Frustrating spins 1 on an elongated square pyramid

All 9 sites have spin s = 1. H = Σ J Sᵢ·Sⱼ over 16 bonds:
J = 2 on 2–6, 4–8
J = 1 on 1–9, 2–9, 3–9, 4–9, 5–6, 5–8, 6–7, 7–8
J = x on 1–2, 1–4, 1–5, 2–3, 3–4, 3–7
As x rises from 0, bound the first point x* at which the ground state's total spin changes.

Bounds are rounded outwards (lower ones down, upper ones up), and the intercepts and slopes of the states' lines are rounded up. Percentages come from the printed bounds.

Write H = A + xB. For x ≤ 0, Lieb–Mattis applies to the sublattices {1…5,7} and {6,8,9}, of spins 6×1 = 6 and 3×1 = 3, so S = 3. Let E be the lowest energy with S = 3, and F that of the other 9 sectors. Certified diagonalization (0.7 s) gives, at x = 0:
S | multiplets | energy ≥ | slope ⟨B⟩ ≤
0 | 232 | −13.309 | −4.532
1 | 603 | −14.079 | −2.132
2 | 750 | −14.814 | 1.127
3 | 672 | −15.521 | 5.129
4 | 468 | −12.791 | 5.085
5 | 258 | −9.370 | 5.019
6 | 111 | −5.231 | 5.028
The 3 sectors left out have energy ≥ −0.345.

Split B into solvable pieces, with S(…) summing spins:
  S₁·S(2,4,5) ≥ −1×(3 + 1) = −4; likewise S₃·S(2,4,7)
So B ≥ −2×4 = −8. By Weyl, F ≥ −14.814 − 8x while E's state at x = 0 gives E ≤ −15.52 + 5.129x, so x* ≥ 0.706/13.129 ≥ 0.0537.

E and F are concave, so they lie above their chords and below their states' lines ⟨A⟩ + x⟨B⟩. The spin holds while one of E's lines is under F's chords, and has changed once one of F's lines is under E's chords. A coarse scan first finds the spin changed at x = 0.5, so start there.
x = 0.5: E ≥ −13.287 with line −14.915 + 3.259x, and F ≥ −15.972 (S = 0) with line −13.047 − 5.849x.
  −15.52 + 5.129x minus F's chord is −0.706 at 0 and 3.0165 at 0.5, so x* ≥ 0.5×0.706/3.7225 ≥ 0.094.
  S = 2's line from x = 0, −14.813 + 1.127x, minus E's chord is 0.708 at 0 and −0.9625 at 0.5, so x* ≤ 0.5×0.708/1.6705 ≤ 0.22.
x = 0.15: E ≥ −14.77 with line −15.498 + 4.862x, and F ≥ −14.687 (S = 2) with line −14.771 + 0.563x.
  [0, 0.15] is safe: at worst, at 0.15, −14.768 < −14.687.
  −15.498 + 4.862x minus F's chord is −0.0817 at 0.15 and 2.905 at 0.5, so x* ≥ 0.15 + 0.35×0.0817/2.9867 ≥ 0.159.
  −14.771 + 0.563x minus E's chord is 0.08345 at 0.15 and −1.2025 at 0.5, so x* ≤ 0.15 + 0.35×0.08345/1.28595 ≤ 0.173.
x = 0.18: E ≥ −14.6249 with line −15.4872 + 4.7913x, and F ≥ −14.6717 (S = 2) with line −14.7529 + 0.4515x.
  −15.4872 + 4.7913x minus F's chord is −0.081505 at 0.15 and 0.046934 at 0.18, so x* ≥ 0.15 + 0.03×0.081505/0.128439 ≥ 0.1690.
  −14.7529 + 0.4515x minus E's chord is 0.084825 at 0.15 and −0.04673 at 0.18, so x* ≤ 0.15 + 0.03×0.084825/0.131555 ≤ 0.1694.

So 0.1690 ≤ x* ≤ 0.1694. The width is 0.24% of the lower end, and Weyl's bound reached 32% of that end. To first order in x, S = 2 would cross at (−14.814 + 15.521)/(5.129 − 1.127) ≈ 0.177. Classical spins start to cant near 0.157. Further diagonalization finds a ground state with S = 2 at x = 0.17; S = 0 at x = 0.5 and 1; S = 1 at x = 1.5, 2, 3, 5 and 10.